The dipole moment μ_z of quartet CoO from density matrices under an energy cap

CoO has a bond of 1.62 Å, with z pointing from Co to O. Ĥ is the Coulomb Hamiltonian of 13 electrons (22 more are frozen) in 9 orbitals: 1δ³ 8σ² 3π⁴ 9σ² 4π² of Hartree–Fock (ROHF) in def2-TZVP, and the virtual combination closest to the MINAO space. Its rounded integrals define a finite-basis problem, not the continuum one. Energies are in mEh, with totals counted from E(ROHF) = −1456.151 Eh. The spin-averaged Fock levels are 1δ −659/−224, 8σ −638 (86% on Co), 3π −415 (92% on O), 9σ −341 (65% on O), 4π −203 (94% on Co) and 10σ 84 (69% on Co). Percentages are uncertified weights of orbitals on atoms and, below, of vectors in excitations i → a of the ROHF determinant (only the largest are listed).

ψ is the lowest of 240 ⁴A₁ states (in C₂v), and A is the dipole moment μ_z, Σqz over all charges q, about the centre of nuclear charge (in D). Operators are projected on these states. Enclose ⟨A⟩ in ψ by semidefinite programs over the 498 elements of the spin-averaged one- and two-electron density matrices, given the electron number N, the spin S and an upper bound U on the energy. Only the mean of S² is imposed, which is weaker than working in the state of largest S_z. Bounds are rounded outwards. Widths are taken from the printed bounds; other table entries, intermediate steps and diagnostics use unrounded values.

The one-electron matrix of A has the rounded eigenvalues −6.51, −5.55 (×2), 1.62, 1.79 (×2), 1.88 (×2), 2.65, and the frozen electrons add 9.61. Filling the unrounded ones from either end with 8 up spins and 5 down spins gives A₋ = −13.3 ≤ A ≤ A₊ = 20.2. Shell by shell, ROHF gives 9.608 (frozen electrons) + 3×1.786 (1δ) + 2×0.531 (8σ) − 4×5.186 (3π) − 2×3.094 (9σ) + 2×1.523 (4π) ≈ −7.86. Every state has ⟨O†O⟩ ≥ 0 for O ~ aa (D), a†a† (Q) and a†a (G), and ⟨O†O + OO†⟩ ≥ 0 for aaa (T1) and a†aa (T2). For O ~ a†a that keep its spin and spatial symmetry, the eigenstate ψ also obeys 8 Brillouin equations ⟨[Ĥ, O]⟩ = 0 (B) and, being the lowest, stability, ⟨[O†, [Ĥ, O]]⟩ ≥ 0 (St). So ⟨A⟩ lies between the extremes of A over all density matrices that pass these tests and have ⟨Ĥ⟩ ≤ U; no gap is needed. With U = −55.88, from full CI, verified dual solutions give these intervals, whose widths are in units of 1.74, the distance from ROHF's −7.86 to the uncertified true −6.12:
conditions | largest block | seconds | energy ≥ | ⟨A⟩ | width
D and occupations ≤ 2 | 17 | 0.24 | −14918 | [−13.4, 23.8] | 21
DQ | 17 | 0.35 | −972 | [−11.9, 10.8] | 13
DQG | 25 | 0.77 | −88 | [−9.0, −3.0] | 3.4
DQG + B | 25 | 0.69 | −88 | [−7.6, −3.9] | 2.1
DQG + T1 + T2 | 196 | 20 | −67 | [−7.7, −4.2] | 2.0
DQG + T1 + T2 + B | 196 | 19 | −67 | [−6.9, −4.8] | 1.2

B removes 38% of the DQG width. It cannot raise the energy bound, since the relaxed set is closed under orbital rotations. T1 and T2 take the distance from that bound to U from 32.12 to 11.12, for which a square-root law predicts a width of 6×√(11.12/32.12) ≈ 3.5; it is 3.5. Keeping occupations between 0 and 2, DQG + B gives [−7.7, −3.9] without D, [−9.6, 0.6] without Q and [−9.4, 10.5] without G.

On states of this N and S, with the squares O†O sorted by O's spin, the DQG certificates read, with rounded multipliers, A + 9.0 ⪰ 0.0499(U − Ĥ) + squares, whose mean in ψ includes 69% from singlet G, 11% from singlet Q and 9.7% from triplet G; and −3.0 − A ⪰ 0.0471(U − Ĥ) + squares, whose mean in ψ includes 67% from singlet G, 21% from singlet Q and 7.9% from triplet Q. DQG's extreme one-electron density matrices (uncertified) differ most in:
element | of A | at the minimum | in ψ | at the maximum
9σ–10σ | 3.61 | −0.194 | 0.045 | 0.255
10σ | 0.33 | 0.157 | 0.225 | 0.471
3π (one orbital) | −5.19 | 1.973 | 1.924 | 1.825
3π–4π | 1.59 | 0.049 | 0.132 | 0.193
The minimum has |⟨[Ĥ, O]⟩| = 200 for the rotation of 9σ into 10σ, and a violated doublet T2 condition, led by a†(4π) a(1δ) a(1δ). The maximum has |⟨[Ĥ, O]⟩| = 220 for the rotation of 9σ into 10σ, and a violated doublet T2 condition, led by a†(4π) a(1δ) a(1δ).

Looser caps give these intervals, beside the extremes over genuine states under the same cap:
cap U | all ⁴A₁ states (uncertified) | DQG | DQG + B | DQG + B + St
none | – | [−13.3, 21.5] | [−11.6, 21.5] | [−9.8, 10.9]
0 (ROHF) | [−10.2, −2.3] | [−11.0, −0.9] | [−8.7, −2.2] | [−8.7, −2.2]
−48.6 (CISD) | [−7.6, −4.7] | [−9.3, −2.7] | [−7.8, −3.6] | [−7.8, −3.6]
−55.88 (full CI) | [−6.158, −6.078] | [−9.0, −3.0] | [−7.6, −3.9] | [−7.6, −3.9]

Under the ROHF cap, DQG + B gives a narrower interval than perfect knowledge of which density matrices belong to states would. With no cap, B and St leave 59% of DQG's interval, and B alone 95%. The ROHF value, −7.86, is first excluded by DQG + B, and DQG + T1 + T2 + B proves that correlation in this space raises ⟨A⟩ by 0.9 to 3.1 D. ⟨A⟩ is negative, as DQG is the first to prove, so that the O end is the negative one.